30 free fermions in an undecomino

· · A · ·
· B C · ·
D E F G H
I J · · ·
· K · · ·

A to K are unit squares. Spinless fermions fill the lowest 30 levels λₙ of the continuum −∇² in their union, which has hard walls. Bound each level and the total energy. Do these levels obey Pólya's conjecture?

Bounds are rounded outwards (lower ones down, upper ones up), and the levels' ratios to Pólya's bound are rounded down. Gaps and percentages come from the printed bounds.

With area 11, the Li–Yau bound on the sum is 2π×30²/11 ≥ 514.0. Cutting the region into rectangles, and freeing each side that isn't entirely wall, lowers every level. A rectangle's levels are π² times the sum of (half-waves/length)² along x and y:

piece | size | hard on | levels/π²
A | 1×1 | left, right, top | 1 + (1/2)² = 5/4; 1 + (3/2)² = 13/4; too high: 2² + (1/2)² = 17/4
BC | 2×1 | left, right | (1/2)² + 0 = 1/4; 1 + 0 = 1; (1/2)² + 1 = 5/4; 1 + 1 = 2; (3/2)² + 0 = 9/4; (3/2)² + 1 = 13/4; too high: 2² + 0 = 4
DEIJ | 2×2 | left | (1/4)² + 0 = 1/16; (1/4)² + (1/2)² = 5/16; (3/4)² + 0 = 9/16; (3/4)² + (1/2)² = 13/16; (1/4)² + 1 = 17/16; (3/4)² + 1 = 25/16; (5/4)² + 0 = 25/16; (5/4)² + (1/2)² = 29/16; (1/4)² + (3/2)² = 37/16; (5/4)² + 1 = 41/16; (3/4)² + (3/2)² = 45/16; (7/4)² + 0 = 49/16; (7/4)² + (1/2)² = 53/16; too high: (5/4)² + (3/2)² = 61/16
F | 1×1 | bottom | 0 + (1/2)² = 1/4; 1 + (1/2)² = 5/4; 0 + (3/2)² = 9/4; 1 + (3/2)² = 13/4; too high: 2² + (1/2)² = 17/4
GH | 2×1 | right, bottom, top | (1/4)² + 1 = 17/16; (3/4)² + 1 = 25/16; (5/4)² + 1 = 41/16; too high: (1/4)² + 2² = 65/16
K | 1×1 | left, right, bottom | 1 + (1/2)² = 5/4; 1 + (3/2)² = 13/4; too high: 2² + (1/2)² = 17/4

Hard partitions raise every level:

piece | size | levels/π²
A | 1×1 | 1 + 1 = 2; 1 + 2² = 5; 2² + 1 = 5; too high: 2² + 2² = 8
BCEF | 2×2 | (1/2)² + (1/2)² = 1/2; (1/2)² + 1 = 5/4; 1 + (1/2)² = 5/4; 1 + 1 = 2; (1/2)² + (3/2)² = 5/2; (3/2)² + (1/2)² = 5/2; 1 + (3/2)² = 13/4; (3/2)² + 1 = 13/4; (1/2)² + 2² = 17/4; 2² + (1/2)² = 17/4; (3/2)² + (3/2)² = 9/2; 1 + 2² = 5; 2² + 1 = 5; too high: (3/2)² + 2² = 25/4
DI, JK | 1×2 | 1 + (1/2)² = 5/4; 1 + 1 = 2; 1 + (3/2)² = 13/4; 2² + (1/2)² = 17/4; 1 + 2² = 5; 2² + 1 = 5; too high: 2² + (3/2)² = 25/4
GH | 2×1 | (1/2)² + 1 = 5/4; 1 + 1 = 2; (3/2)² + 1 = 13/4; (1/2)² + 2² = 17/4; 1 + 2² = 5; 2² + 1 = 5; too high: (3/2)² + 2² = 25/4

Crouzeix–Raviart levels μₙ on triangles of diameter at most h give 1/λₙ ≤ 1/μₙ + (0.1893h)² (Liu). This proves λ₃₆ ≥ 52.1, which lets the Lehmann–Goerisch method turn 35 piecewise polynomial Ritz functions into lower bounds. Level by level, there are four lower bounds and two upper ones:

n | ≥ cut | ≥ enclosing 5×5 box | ≥ Liu | ≥ Lehmann | ≤ Ritz | ≤ partitioned
1 | 0.61 | 0.78 | 3.48 | 3.5135 | 3.5136 | 4.94
2 | 2.46 | 1.97 | 5.24 | 5.2714 | 5.2715 | 12.34
3 | 2.46 | 1.97 | 9.32 | 9.4157 | 9.4158 | 12.34
4 | 3.08 | 3.15 | 9.70 | 9.7935 | 9.7936 | 12.34
5 | 5.55 | 3.94 | 10.53 | 10.6062 | 10.6063 | 12.34
6 | 8.01 | 3.94 | 12.15 | 12.2266 | 12.2267 | 12.34
7 | 9.86 | 5.13 | 12.94 | 13.0369 | 13.0371 | 19.74
8 | 10.48 | 5.13 | 14.69 | 14.7927 | 14.7928 | 19.74
9 | 10.48 | 6.71 | 16.07 | 16.1830 | 16.1832 | 19.74
10 | 12.33 | 6.71 | 16.42 | 16.5261 | 16.5262 | 19.74
11 | 12.33 | 7.10 | 19.60 | 19.7392 | 19.7393 | 19.74
12 | 12.33 | 7.89 | 20.66 | 20.9640 | 20.9642 | 24.68
13 | 12.33 | 7.89 | 21.19 | 21.3808 | 21.3810 | 24.68
14 | 15.42 | 9.86 | 22.92 | 23.1742 | 23.1743 | 32.08
15 | 15.42 | 9.86 | 25.17 | 25.5167 | 25.5169 | 32.08
16 | 15.42 | 10.26 | 26.56 | 26.8488 | 26.8490 | 32.08
17 | 17.88 | 10.26 | 27.30 | 27.6167 | 27.6170 | 32.08
18 | 19.73 | 11.44 | 28.66 | 28.9891 | 28.9894 | 32.08
19 | 22.20 | 11.44 | 30.35 | 30.7878 | 30.7883 | 41.95
20 | 22.20 | 12.63 | 32.72 | 33.1615 | 33.1623 | 41.95
21 | 22.82 | 13.42 | 33.90 | 34.4670 | 34.4678 | 41.95
22 | 25.29 | 13.42 | 35.25 | 35.8730 | 35.8741 | 41.95
23 | 25.29 | 14.60 | 37.61 | 38.3401 | 38.3417 | 41.95
24 | 27.75 | 14.60 | 38.59 | 39.2780 | 39.2802 | 44.42
25 | 30.22 | 15.79 | 39.49 | 40.3117 | 40.3142 | 49.35
26 | 32.07 | 15.79 | 40.43 | 41.2236 | 41.2263 | 49.35
27 | 32.07 | 16.18 | 41.72 | 42.5083 | 42.5125 | 49.35
28 | 32.07 | 16.18 | 41.87 | 42.6932 | 42.6978 | 49.35
29 | 32.07 | 17.76 | 42.84 | 43.7036 | 43.7073 | 49.35
30 | 32.69 | 17.76 | 44.85 | 45.7428 | 45.7499 | 49.35

Below, bracketing sums the cut and partitioned columns, and the finer Liu row and the last row sum theirs. The other rows are separate runs. Rows with a polynomial degree use Lehmann–Goerisch and Ritz, on meshes that are plain or graded towards the re-entrant corners. Liu's totals are compared with the last upper bound.

method | size | total ≥ | total ≤ | gap/upper | time
bracketing | 6 and 5 pieces | 522 | 926 | 44% | –
Liu, h = 0.35 | 488 edges | 632.6 | – | 18% | 90 ms
Liu, h = 0.088 | 8288 edges | 762.2 | – | 1.5% | 1.4 s
degree 2 | 137 functions | no bound, as Ritz value 35 is 57.32 | 831.9 | – | 20 ms
degree 3 | 337 functions | 740 | 780 | 5.1% | 70 ms
degree 3, graded | 847 functions | 753 | 778 | 3.2% | 0.1 s
degree 5, graded | 3901 functions | 773.685 | 773.721 | 0.0047% | 0.5 s

Pólya's λₙ ≥ 4πn/11 holds for all 30: in order, the levels are at least 3.07, 2.30, 2.74, 2.14, 1.85, 1.78, 1.63, 1.61, 1.57, 1.44, 1.57, 1.52, 1.43, 1.44, 1.48, 1.46, 1.42, 1.40, 1.41, 1.45, 1.43, 1.42, 1.45, 1.43, 1.41, 1.38, 1.37, 1.33, 1.31, 1.33 times as high. Summed, it would give 531.2, or 69% of the last upper bound.